Gap of a valence-bond solid of spins 2 and 3

An infinite chain repeats the sites A, B, C, of spins 2, 2, 3. H = Σhᵢ has P(4) on AB, P(3) + P(4) + 2P(5) on BC and 2P(3) + P(4) + P(5) on CA, where P(J) projects two neighbours on total spin J. Bound the bulk gap Δ.

All bounds are rounded outwards (lower ones down, upper ones up). The percentage width comes from the printed bounds, as does the percentage after “at least”, which is rounded down.

The ground state Ω has n = 1, 3, 3 spin-½ singlets on AB, BC, CA, which caps J at 3, 2, 2, and is unique by the AKLT argument. With x = Sᵢ·Sᵢ₊₁:
AB: J = 0, 1, 2, 3, 4 has x = −6, −5, −3, 0, 4, so h = (x + 6)(x + 5)(x + 3)x/2520
BC: J = 1, 2, 3, 4, 5 has x = −8, −6, −3, 1, 6, so h = (x + 8)(x + 6)(5x² − 38x + 93)/3780
CA: J = 1, 2, 3, 4, 5 has x = −8, −6, −3, 1, 6, so h = (x + 8)(x + 6)(23x² − 176x + 273)/7560

Upper bounds. The single mode ΣuᵢSᵢᶻΩ is orthogonal to Ω. Sᵢᶻ raises a bond's total spin J by at most 1, so the bond costs K|uᵢ − uᵢ₊₁|², with K the product of the top J's probability, the mean squared matrix element and the first penalty. Correlations are ⟨SᵢᶻSⱼᶻ⟩ = (Sᵢ+1)(Sⱼ+1)/3 times −n/(n+2) for each bond between.
bond | J: probability | squared element | K | −n/(n+2)
AB | 0: 1/10, 1: 27/100, 2: 7/20, 3: 7/25 | 3 → 4: 3/7 | 3/25 | −1/3
BC | 1: 3/5, 2: 2/5 | 2 → 3: 6/5 | 12/25 | −3/5
CA | 1: 3/5, 2: 2/5 | 2 → 3: 6/5 | 24/25 | −3/5
For uᵢ = (−1)ⁱ a cell has energy 156/25 and squared norm 334/11, so Δ ≤ 858/4175. Multiplying uᵢ by 1, 2, 0 on A, B, C changes these to 99/25 and 259/11, so Δ ≤ 0.169. Optimizing a plane wave that alters Ω's matrix-product tensors on 1, 2, 3 sites (22, 104, 614 parameters, 2 s) gives Δ ≤ 0.168, 0.133, 0.128 at a phase per cell of π. On 2 sites, waves with Sᶻ = 0, 1, 2 give 0.133, 0.133, 0.350.

On three sites the penalized spins of the two bonds overlap by 6j symbols. The lowest sectors of h₁ + h₂ with several states in which both bonds can be penalized:
sites | total spin | bond spins | overlaps | least nonzero level
ABC | 1 | 4 × 3 | [[1/√70]] | 70E² − 140E + 69 = 0, E = (70 − √70)/70
ABC | 2 | 4 × 3,4 | [[√21/14,1/14]] | (E − 1)(98E² − 196E + 87) = 0, E = (14 − √22)/14
ABC | 3 | 4 × 3,4,5 | [[√385/35,√55/35,√5/70]] | (E − 1)(490E³ − 1960E² + 2273E − 627) = 0, E = 0.4000
ABC | 4 | 4 × 3,4,5 | [[√231/21,3/7,1/√84]] | (E − 1)(294E³ − 1176E² + 1255E − 165) = 0, E = 0.1524
BCA | 1 | 3 × 3 | [[2/5]] | 25E² − 75E + 42 = 0, E = (15 − √57)/10
BCA | 2 | 3,4 × 3,4 | [[7/10,√21/14], [√21/14,1/14]] | 2450E⁴ − 12250E³ + 18849E² − 10473E + 1440 = 0, E = 0.2012
BCA | 3 | 3,4,5 × 3,4,5 | [[19/60,√7/4,√77/42], [√7/4,41/140,√11/70], [√77/42,√11/70,1/210]] | 0.6993
BCA | 4 | 3,4,5 × 3,4,5 | [[−7/12,√231/28,√11/6], [√231/28,87/140,3√21/70], [√11/6,3√21/70,1/30]] | 1764E⁴ − 14112E³ + 39520E² − 46244E + 19135 = 0, E = 1.028
CAB | 1 | 3 × 4 | [[1/√70]] | 35E² − 105E + 69 = 0, E = 0.9722
CAB | 2 | 3,4 × 4 | [[√21/14], [1/14]] | 196E³ − 784E² + 937E − 348 = 0, E = 0.7968
CAB | 3 | 3,4,5 × 4 | [[√385/35], [√55/35], [√5/70]] | (E − 1)(980E³ − 3920E² + 4239E − 1254) = 0, E = 0.4925
CAB | 4 | 3,4,5 × 4 | [[√231/21], [3/7], [1/√84]] | (E − 1)(588E³ − 2352E² + 2209E − 330) = 0, E = 0.1837
Over all sectors, listed or not, the nonzero levels are at least 0.1524 on ABC; 0.2012 on BCA; 0.1836 on CAB. As H² ≥ Σ(hᵢ + hᵢ₊₁)² − Σhᵢ², and h² is at most its largest weight times h, H² ≥ γH holds with γ, set by BC, equal to 0.1524 + 0.2012 − 2, which is not positive.

Lower bounds. Let εₘ be the least nonzero level of m consecutive terms with open ends. Terms more than 1 apart commute, so their products are ≥ 0, and ‖h‖ ≤ 2. Squaring the block and adding its translates, as Knabe did, then gives Δ ≥ (mεₘ − 2)/(m − 1), which no length below makes positive. More flexibly, a semidefinite program makes Σᵢⱼhᵢhⱼ/(m − |i − j|) − γΣhᵢ/m + Y⊗1 − 1⊗Y ≥ 0 on the block, where Y acts on the excited states of m − 1 terms, within each total spin. Over all translates Y cancels and only distant products are missing, so H² ≥ γH and Δ ≥ γ.
m | largest matrix | εₘ ≥ | its total spin and sites | unknowns in Y | γ | seconds
2 | 5 | 0.1524 | 4, ABC | 7 | fails (≈ −0.80) | 0.06
3 | 22 | 0.1557 | 2, ABCA | 126 | fails (≈ −0.024) | 0.3
4 | 97 | 0.1418 | 4, ABCAB | 2688 | 0.110 | 9
5 | 433 | 0.1469 | 1, ABCABC | – | not run | 2

What mattered at m = 4. Each version of that inequality is limited by a worst block state (uncertified), whose products at distance 0, 1, … add up to about the best γ, in units of its energy. With Y = 0 it has 14, 41, 27, 18% of its energy on successive terms, whereas Y forces equal shares, on average over where the block starts.
version | % of its energy in the leading parts of h | products by distance | γ
Y = 0 | BC(3): 36, AB(4): 32, CA(3): 22, CA(4): 5, the rest: 5 | 1.221, −1.559, 0.209, 0.005 | none
no products beyond distance 1 | AB(4): 32, BC(3): 31, CA(3): 23, CA(4): 7, the rest: 7 | 1.232, −1.458 | none
full | BC(3): 39, AB(4): 33, CA(3): 20, BC(4): 4, the rest: 4 | 1.201, −1.262, 0.164, 0.007 | 0.110

So 0.110 ≤ Δ ≤ 0.128, a width of 14% of the upper bound. The bound from the best explicit u above is too high by at least 32%.